Is the ground state in a magnetic field rotationally symmetric?

(a) A particle in the plane has H = −∇² − BL + B²r²/4 + v, with L its angular momentum, B = 3 and v = r⁴/4 + 1/r. Let E(m) be its lowest energy with L = m. Without a field the ground state has m = 0. Prove or refute that it still has.
(b) As in (a), with v = r⁴/2 + 1/r.

Bounds are rounded outwards (lower ones down, upper ones up). Differences and percentages come from the rounded numbers as printed.

(a) For ψ = rᵐe^(imθ)f(r) with m ≥ 0, f is a radial function in 2m + 2 dimensions with V = v + B²r²/4 − mB, and E(−m) = E(m) + 2mB.

For m = 1, V = r⁴/4 + 9r²/4 − 3 + 1/r. The state f = e^(−a²r²/2) has ⟨rⁿ⁺²⟩/⟨rⁿ⟩ = (n + 4)/(2a²) and ⟨r⟩ = 3√π/(4a), and kinetic energy 2a². So ⟨H⟩ = 2a² + 3/(2a⁴) + 9/(2a²) − 3 + √π·a/2, which has a minimum near a = 1.28, and a = 4/3 gives E(1) ≤ 32/9 + 243/512 + 81/32 − 3 + 2√π/3 < 4.75.

For m = 0, V = r⁴/4 + 9r²/4 + 1/r. For real W(r), integrating ‖ψ′ + Wψ‖² by parts gives H = A†A + U, with A = d/dr + W and U = V + div W − W², where div W = W′ + W/r (it is enough to treat ψ that vanish near r = 0). As A†A ≥ 0, E(0) ≥ inf U, and a number lies under U if the difference can be written with no negative term. With W = br + a, U = r⁴/4 + (9/4 − b²)r² − 2abr + 2b − a² + (a + 1)/r, and inf U is largest near a = −0.733 and b = 2.04. For W = 2r − 7/10,
  div W = 4 − 7/(10r) and W² = 4r² − 14r/5 + 49/100
  U = r⁴/4 − 7r²/4 + 14r/5 + 351/100 + 3/(10r)
  r(U − 203/40) = r⁵/4 − 7r³/4 + 14r²/5 − 313r/200 + 3/10 = (r − 1/2)²[(1/4)r(r − 1)² + (3/4)(r − 29/24)² + 307/3840] + r/1600 + 1/160 ≥ 0
so E(0) ≥ 203/40 > 5.07.

So the claim is false. Uncertified, the levels for m = 0 to 3 are 5.191, 4.692, 4.948 and 5.461. The proved E(0) − E(1) ≥ 5.07 − 4.75 = 0.32 is 64% of the numerical difference.

(b) For m = 1, V = r⁴/2 + 9r²/4 − 3 + 1/r. The state f = e^(−a²r²/2) has ⟨rⁿ⁺²⟩/⟨rⁿ⟩ = (n + 4)/(2a²) and ⟨r⟩ = 3√π/(4a), and kinetic energy 2a². So ⟨H⟩ = 2a² + 3/a⁴ + 9/(2a²) − 3 + √π·a/2, which has a minimum near a = 1.35, and a = 4/3 gives E(1) ≤ 32/9 + 243/256 + 81/32 − 3 + 2√π/3 < 5.218.

For m = 0, V = r⁴/2 + 9r²/4 + 1/r. With W = br + a, U = r⁴/2 + (9/4 − b²)r² − 2abr + 2b − a² + (a + 1)/r, and inf U is largest near a = −0.794 and b = 2.23. For W = 13r/6 − 3/4,
  div W = 13/3 − 3/(4r) and W² = 169r²/36 − 13r/4 + 9/16
  U = r⁴/2 − 22r²/9 + 13r/4 + 181/48 + 1/(4r)
  r(U − 1523/288) = r⁵/2 − 22r³/9 + 13r²/4 − 437r/288 + 1/4 = (r − 1)²[(r − 1/2)²(r/2 + 67/144) + (r − 65/192)² + 703/36864] + 5r⁴/144 + r³/288 ≥ 0
so E(0) ≥ 1523/288 > 5.288.

So the claim is false. Uncertified, the levels for m = 0 to 3 are 5.4318, 5.1759, 5.7831 and 6.7226. The proved E(0) − E(1) ≥ 5.288 − 5.218 = 0.07 is 27% of the numerical difference.